Testing a trial state with one node for a quartic single well

A particle on the line has H = −d²/dx² + V with V = x⁴/2 − 2x (ħ²/2m = 1). E₀ < E₁ < … are its levels. The state ψ = (x − 1)φ with φ = e^(−3(x − 1/2)²/4) has as many nodes as the eigenfunction of E₁, and mean energy C. Prove or refute the claim E₁ ≤ C.

Bounds are rounded outwards (lower ones down, upper ones up), and C is rounded towards E₁. Gaps and percentages come from the rounded numbers as printed.

The variational principle covers the trial state only if it is orthogonal to the exact lowest state. Here ψ′/φ = −3x²/2 + 9x/4 + 1/4. Averaging over the normalized φ², x is Gaussian with mean 1/2 and variance 1/3, so ⟨x⟩ = 1/2, ⟨x²⟩ = 7/12, ⟨x³⟩ = 5/8, ⟨x⁴⟩ = 43/48, ⟨x⁵⟩ = 41/32 and ⟨x⁶⟩ = 1229/576. Then
  norm = ⟨x² − 2x + 1⟩ = 7/12 − 1 + 1 = 7/12
  kinetic = ⟨9x⁴/4 − 27x³/4 + 69x²/16 + 9x/8 + 1/16⟩ = 129/64 − 135/32 + 161/64 + 9/16 + 1/16 = 15/16
  potential = ⟨x⁶/2 − x⁵ + x⁴/2 − 2x³ + 4x² − 2x⟩ = 1229/1152 − 41/32 + 43/96 − 5/4 + 7/3 − 1 = 365/1152
so C = (15/16 + 365/1152)/(7/12) = 1445/672 < 2.16.

Let ξ = P exp(−∫W dx) have one node. States that vanish at ξ's node form a subspace of codimension one, on which Barta's argument works on each side, so E₁ ≥ inf U with U = Hξ/ξ = V + W′ − W² + (2WP′ − P″)/P. W is chosen to cancel the pole, and primes mean d/dx. Take P = x − 3/5 and W = x²/4 + 11x/10 − 3/4. Then
  2WP′ − P″ = x²/2 + 11x/5 − 3/2 = (x/2 + 5/2)(x − 3/5)
  V + W′ − W² = 7x⁴/16 − 11x³/20 − 167x²/200 + 3x/20 + 43/80
  U = 7x⁴/16 − 11x³/20 − 167x²/200 + 13x/20 + 243/80
  U − 12/5 = (7/16)(x² − 22x/35 − 6/5)² + (1/300)(x − 3/2)² + 163x²/4200 ≥ 0
so E₁ ≥ 12/5 = 2.4. That exceeds C, so the claim is false.

A second Ritz value is always an upper bound. Take φ = e^(−3(x − 1/2)²/4) and the orthogonal χ = (x − 1/2)φ. Matrix elements are taken as (g, Hh) = ∫(g′h′ + Vgh). Averaging over the normalized φ², x is Gaussian with mean 1/2 and variance 1/3, so ⟨x⟩ = 1/2, ⟨x²⟩ = 7/12, ⟨x³⟩ = 5/8, ⟨x⁴⟩ = 43/48, ⟨x⁵⟩ = 41/32 and ⟨x⁶⟩ = 1229/576. Then
  (φ, Hφ) = ⟨x⁴/2 + 9x²/4 − 17x/4 + 9/16⟩ = 43/96 + 21/16 − 17/8 + 9/16 = 19/96
  (φ, Hχ) = ⟨x⁵/2 − x⁴/4 + 9x³/4 − 43x²/8 + 19x/16 + 15/32⟩ = 41/64 − 43/192 + 45/32 − 301/96 + 19/32 + 15/32 = −1/4
  (χ, Hχ) = ⟨x⁶/2 − x⁵/2 + 19x⁴/8 − 13x³/2 + 19x²/8 + 11x/8 + 25/64⟩ = 1229/1152 − 41/64 + 817/384 − 65/16 + 133/96 + 11/16 + 25/64 = 275/288
  ‖χ‖² = ⟨x² − x + 1/4⟩ = 7/12 − 1/2 + 1/4 = 1/3
The Ritz values solve (E − 19/96)(E − 275/96) = 3/16, so E₀ ≤ 49/32 − √((4/3)² + 3/16) = 49/32 − √283/12 < 0.13 and E₁ ≤ 49/32 + √((4/3)² + 3/16) = 49/32 + √283/12 < 2.94.

So 2.40 ≤ E₁ ≤ 2.94, a gap of 20% of the spacing E₁ − E₀ (2.76). Numerically (uncertified) E₁ ≈ 2.841. On the same scale the lower bound misses it by 16%, and the upper by 3.6%.